Is there a gap in a qutrit chain with the moves 01 ↔ 11, 02 ↔ 10 and 12 ↔ 22?

Each site of an infinite chain has the states |0⟩, |1⟩, |2⟩, and H = Σhᵢ, where hᵢ acts on 2 consecutive sites as P₁ + P₂ + P₃ + P₄, with orthogonal projectors on
P₁: 2|01⟩ − |11⟩
P₂: |02⟩ − |10⟩
P₃: |12⟩ − 2|22⟩
P₄: |20⟩
Bound Δ, the infimum of the positive spectrum over all finite defects and domain walls between zero-energy states.

All bounds are rounded outwards (lower ones down, upper ones up). The percentage width comes from the printed bounds, as does the percentage after “at least”, which is rounded down.

Up to period 3, the repeating pattern on which no term acts is 0.

Upper bounds. H maps a finite defect in such patterns only to other shapes and positions of it, and any positive level among these is at least Δ. A search of hundreds of defects for low levels gave this example:
- …000 1 000… reaches more than 1000 shapes. Keeping 3, 10, 40, 200, 1000 of them, always adding the narrowest neighbour (widths up to 2, 3, 4, 6, 7), and minimizing ⟨H²⟩/⟨H⟩, which ignores zero modes, gives Δ ≤ 0.823, 0.723, 0.655, 0.604, 0.596.

On 3 sites, h₁+h₂ splits the strings on which it acts into connected classes:
001 011 021 101 111: [[8,−4,0,0,0], [−4,10,0,0,−4], [0,0,5,−5,0], [0,0,−5,13,−4], [0,−4,0,−4,4]]/10, characteristic polynomial x(125x⁴ − 500x³ + 675x² − 350x + 58), eigenvalues 0, 0.321, 0.628, 1.37, 1.68
the 10 strings connected to 002: eigenvalues 0, 0.0796, 0.111, 0.333, 0.738, …
020 100 (and 1 more with this spectrum): [[3,−1], [−1,1]]/2, characteristic polynomial 2x² − 4x + 1, eigenvalues (2 − √2)/2, (2 + √2)/2
120 220: [[6,−2], [−2,9]]/5, eigenvalues 1, 2
121 221: [[1,−2], [−2,4]]/5, eigenvalues 0, 1
200: 1
201 211: [[9,−2], [−2,1]]/5, characteristic polynomial 5x² − 10x + 1, eigenvalues (5 − 2√5)/5, (5 + 2√5)/5

Lower bounds. Let εₘ be the least nonzero level of m consecutive terms with open ends. Terms more than 1 apart commute, so their products are ≥ 0, and ‖h‖ ≤ 1. Squaring the block and adding its translates, as Knabe did, then gives Δ ≥ (mεₘ − 1)/(m − 1), which no length below makes positive. More flexibly, a semidefinite program makes Σᵢⱼhᵢhⱼ/(m − |i − j|) − γΣhᵢ/m + Y⊗1 − 1⊗Y ≥ 0 on the block, where Y acts on the excited states of m − 1 terms, within each class of strings that they connect. Over all translates Y cancels and only distant products are missing, so H² ≥ γH and Δ ≥ γ.
m | largest matrix | εₘ ≥ | in the class of | unknowns in Y | γ | seconds
2 | 10 | 0.0795 | 002 | 4 | fails (≈ −0.80) | 0.03
3 | 32 | 0.00179 | 0001 | 69 | fails (≈ −0.11) | 0.06
4 | 108 | 0.00677 | 00001 | 799 | 0.125 | 0.7
5 | 324 | 0.0207 | 000001 | – | not run | 0.1

What mattered at m = 4. Each version of that inequality is limited by a worst block state (uncertified), whose products at distance 0, 1, … add up to about the best γ, in units of its energy. With Y = 0 it has 13, 48, 35, 4% of its energy on successive terms, whereas Y forces equal shares.
version | % of its energy in the leading parts of h | products by distance | γ
Y = 0 | P₃: 46, P₂: 25, P₁: 21, P₄: 8 | 1.000, −1.358, 0.067, 0.002 | none
no products beyond distance 1 | P₂: 44, P₄: 25, P₃: 16, P₁: 15 | 1.000, −1.125 | none
full | P₄: 32, P₁: 29, P₂: 20, P₃: 19 | 1.000, −0.946, 0.059, 0.013 | 0.125

So 0.125 ≤ Δ ≤ 0.596, a width of 79% of the upper bound. The level ε₅ ≤ 0.0208, with 15, 35, 33, 16, 1% of its energy on successive terms, lies at least 83% below Δ: the ends put it inside the bulk gap.